Bounds on the spread of a π₁ hole in borepin

Borepin, C₆H₇B, is the planar ring BH–CH–CH–CH–CH–CH–CH, numbered 1 to 7 in that order. The ring atoms lie on a circle in the yz plane, with z pointing from its centre to B1 and numbers increasing from +z towards +y, and outside bonds are radial. Its bonds, and their symmetric copies, are B1–C2 = 1.53, C2–C3 = 1.38, C3–C4 = 1.42, C4–C5 = 1.38, B–H = 1.19 and C–H = 1.09 Å. Ĥ is the Coulomb Hamiltonian of 6 π electrons (42 more are frozen) in 7 orbitals: π₁² π₂² π₃² of Hartree–Fock (RHF) in cc-pVDZ, and the 4 virtual π combinations closest to the STO-3G space. Its rounded integrals define a finite-basis problem, not the continuum one. Energies are in eV, with totals counted from E(RHF) = −255.954 Eh. The Fock levels are π₁ −13.03 (25% each on C4 and C5), π₂ −10.16 (28% each on C3 and C6), π₃ −8.56, π₄ 4.10 (25% each on C2 and C7), π₅ 4.62 (42% on B1), π₆ 11.35 (25% each on C4 and C5) and π₇ 12.03 (41% on B1). Percentages are uncertified weights of orbitals on atoms and, below, of vectors in excitations i → a of the RHF determinant (only the largest are listed).

ψ is the lowest of 254 ¹A₁ states (in C₂v). An electron is suddenly removed from π₁. Bound the probability F(t) that the ion is left less than t above ψ, from k Lanczos steps on the normalized hole state. Their diagonal and off-diagonal elements a_k and b_k are fixed by its first 2k energy moments (ψ comes from an untimed, verified diagonalization). Bounds are rounded outwards. Widths are taken from the printed bounds; other table entries, intermediate steps and diagnostics use unrounded values.

The π₁ spin orbital has occupation 0.9781, and its hole spreads over 248 ²B₁ states with mean a₁ = 13.422, against Koopmans' 13.03. The variance, b₁² = 2.707², is 33% π₂ π₃ → π₄, 16% π₂² → π₅ and 13% π₁ π₂ → π₄. By Cantelli, F(9) ≤ 2.707²/(2.707² + 4.422²) ≈ 0.273 and F(21) ≥ 7.578²/(2.707² + 7.578²) ≈ 0.886.

With a₂ = 20.173 and b₂ = 5.778, the orthonormal polynomials at t = 15 are p₁ = 1.578/2.707 = 0.5829 and p₂ = (−5.173×0.5829 − 2.707)/5.778 = −0.9904. So a line at 15 can hold at most 1/(1 + 0.5829² + 0.9904²) < 0.432. It does so when the Lanczos matrix is extended to 3×3 with the diagonal element 15 − 5.778×0.5829/(−0.9904) ≈ 18.4, which gives the rounded weights 0.5396 at 11.5, 0.4310 at 15 and 0.0294 at 25.5. By the Chebyshev–Markov–Stieltjes inequalities, its weight below t, without and with that line, encloses the true one: F(15) is in [0.539, 0.971]. No gap is needed.

The chain goes on with (a, b) = (27.7, 7.1), (32.4, 11.0), …, and 32 steps take 4 ms. The table bounds F(t), and its last row the most that any cell of a fine partition of the energy axis can hold:
t | k = 1 | k = 2 | k = 4 | k = 8 | k = 16 | k = 32
9 | [0, 0.273] | [0, 0.092] | [0, 0.007] | [0, 0.001] | [0, 0.001] | [0, 0.001]
11 | [0, 0.556] | [0, 0.370] | [0, 0.098] | [0, 0.003] | [0, 0.001] | [0, 0.001]
12 | [0, 0.784] | [0, 0.741] | [0, 0.711] | [0, 0.519] | [0, 0.025] | [0, 0.001]
13 | [0, 0.977] | [0.031, 0.941] | [0.456, 0.832] | [0.737, 0.758] | [0.749, 0.751] | [0.749, 0.750]
14 | [0.043, 1] | [0.307, 0.961] | [0.657, 0.853] | [0.746, 0.765] | [0.749, 0.753] | [0.749, 0.750]
15 | [0.253, 1] | [0.539, 0.971] | [0.715, 0.884] | [0.748, 0.789] | [0.749, 0.768] | [0.749, 0.751]
17 | [0.635, 1] | [0.747, 0.987] | [0.765, 0.976] | [0.818, 0.956] | [0.852, 0.946] | [0.892, 0.929]
21 | [0.886, 1] | [0.886, 1] | [0.943, 0.996] | [0.951, 0.994] | [0.961, 0.993] | [0.974, 0.990]
any one line | ≤ 1 | ≤ 0.93 | ≤ 0.81 | ≤ 0.76 | ≤ 0.76 | ≤ 0.75

Diagonalization (uncertified) finds the main lines 0.75 at 12.06 (71% π₁ hole), 0.13 at 16.22 (41% π₂ π₃ → π₄), 0.045 at 17.07 (29% π₂² → π₅) and 0.024 at 19.77 (27% π₂ π₃ → π₆). The widest interval left, at t = 17, is 0.07 eV from the line at 17.07. By k = 32, at least 25% of the π₁ hole is provably outside its strongest line.

For each hole, the same bounds on F at a window's two ends bound the weight in it:
hole | occupation | a₁ | b₁ | k | heaviest Ritz line | window | weight in it
π₁ | 0.978 | 13.42 | 2.71 | 32 | 0.750 at 12.06 | 10 to 14 | [0.749, 0.750]
π₂ | 0.964 | 10.84 | 2.67 | 32 | 0.915 at 10.13 | 8 to 12 | [0.915, 0.916]
π₃ | 0.954 | 9.35 | 2.55 | 32 | 0.949 at 8.80 | 7 to 11 | [0.949, 0.950]